Weighted Anderson clusters for the spin-½ Heisenberg chain with four-spin exchange

Each site n ∈ ℤ has a spin Sₙ of length ½ (ħ = 1), and

H = Σₙ [Sₙ·Sₙ₊₁ − (Sₙ·Sₙ₊₁)(Sₙ₊₂·Sₙ₊₃)].

Bound the ground-state energy per site, e, by sharing each coupling among its copies in a finite cluster, equally and then optimally.

Gaps come from the printed, rounded bounds.

If the translates of K add up to H, then e is at least K's lowest level. All bounds are verified and rounded outwards. On S₁…S₄, equal shares give

K = (1/3) (S₁·S₂ + S₂·S₃ + S₃·S₄) − (S₁·S₂)(S₃·S₄).

For total spin 0, with S₁ + S₂ of length 0 or 1, the matrix is [[−17/16, √3/12], [√3/12, −1/16]]. The sectors of K begin at −(27 + 4√39)/48 ≈ −1.083 for total spin 0 (2 multiplets), −0.193 for 1 (3) and 0.1875 for 2 (1). So e ≥ −1.083.

The lowest multiplet has ⟨S₁·S₂⟩ = −0.73, ⟨S₂·S₃⟩ = −0.13 and ⟨S₃·S₄⟩ = −0.73. To first order, moving part of a positive coupling to a copy with a higher mean raises the level. Optimizing and rounding gives

K = 0.125 S₁·S₂ + 0.75 S₂·S₃ + 0.125 S₃·S₄ − (S₁·S₂)(S₃·S₄).

For total spin 0, with S₁ + S₂ of length 0 or 1, the matrix is [[−3/4, 3√3/16], [3√3/16, −3/8]]. The sectors of K begin at −0.9375 for total spin 0, −0.505 for 1 and 0.1875 for 2. So e ≥ −0.9375.

Matrix-product states of bond dimension χ give e ≤ −0.669 (χ = 2), −0.707 (χ = 4) and −0.711 (χ = 8 to 48). For 10 of the 11 clusters tried, picked by their results, the table has the lower bound with equal shares, that level's total spin, and the bound with optimized shares. A gap is the distance to −0.711 as a fraction of |e| ≈ 0.711.

cluster | states | equal shares | total spin | gap | optimized | gap | time
S₁…S₄ | 16 | −1.083 | 0 | 52% | −0.9375 | 32% | 0.01 s
S₁…S₅ | 32 | −0.792 | ½ | 11% | −0.791 | 11% | 0.01 s
S₁…S₆ | 64 | −0.864 | 0 | 22% | −0.791 | 11% | 0.01 s
S₁…S₇ | 128 | −0.764 | ½ | 7.5% | −0.753 | 5.9% | 0.02 s
S₁…S₈ | 256 | −0.809 | 0 | 14% | −0.753 | 5.9% | 0.09 s
S₁…S₉ | 512 | −0.753 | ½ | 5.9% | −0.738 | 3.8% | 0.07 s
S₁…S₁₀ | 1024 | −0.783 | 0 | 10% | −0.738 | 3.8% | 0.3 s
S₁…S₁₁ | 2048 | −0.747 | ½ | 5.1% | −0.730 | 2.7% | 0.4 s
S₁…S₁₂ | 4096 | −0.768 | 0 | 8.0% | −0.730 | 2.7% | 4 s
S₁…S₁₃ | 8192 | −0.742 | ½ | 4.4% | −0.725 | 2.0% | 2 s

So −0.725 ≤ e ≤ −0.711. The lower bound comes from the row S₁…S₁₃, by a separate certificate that is not printed. Optimized, S₁…S₉ already beats the −0.742 of 13 spins with equal shares. On S₁…S₁₁ optimizing gains 0.017. With the rest kept equal, reweighting Sₙ·Sₙ₊₁ alone recovers 96% of the unrounded gain; (Sₙ·Sₙ₊₁)(Sₙ₊₂·Sₙ₊₃) alone, 76% (separate gains need not add up).

On S₁…S₁₃, the rounded shares below, listed from left to right, prove e ≥ −0.726. This cluster's −0.725 in the table above uses the shares before rounding. At the optimum, some state of the lowest level gives all copies of a term one mean. The means are uncertified.

term | copies' means at equal shares | new shares | common mean at the optimum | trial state
Sₙ·Sₙ₊₁ | −0.60, −0.32, −0.54, −0.36, −0.48, −0.42, −0.42, −0.48, −0.36, −0.54, −0.32, −0.60 | 0, 0.03, 0.06, 0.11, 0.15, 0.15, 0.15, 0.14, 0.12, 0.06, 0.03, 0 | −0.440 | −0.436
(Sₙ·Sₙ₊₁)(Sₙ₊₂·Sₙ₊₃) | 0.40, 0.20, 0.33, 0.23, 0.28, 0.28, 0.23, 0.33, 0.20, 0.40 | −0.06, −0.08, −0.09, −0.12, −0.15, −0.15, −0.12, −0.09, −0.08, −0.06 | 0.284 | 0.276

Periodic rings have the uncertified energies per site −0.7244 for 14 sites (inside [−0.725, −0.711]), −0.6901 for 15 (above) and −0.7214 for 16 (inside).

With coupling J on (Sₙ·Sₙ₊₁)(Sₙ₊₂·Sₙ₊₃), the cluster S₁…S₄ has these rounded best shares. The upper bounds use χ ≤ 16.

J | equal-share bound | shares of Sₙ·Sₙ₊₁ | e ≥ | e ≤
−0.25 | −0.673 | 0.25, 0.5, 0.25 | −0.615 | −0.508
−0.5 | −0.809 | 0.2, 0.6, 0.2 | −0.720 | −0.575
−1.5 | −1.361 | 0, 1, 0 | −1.170 | −0.850
−2 | −1.639 | 0, 1, 0 | −1.375 | −0.991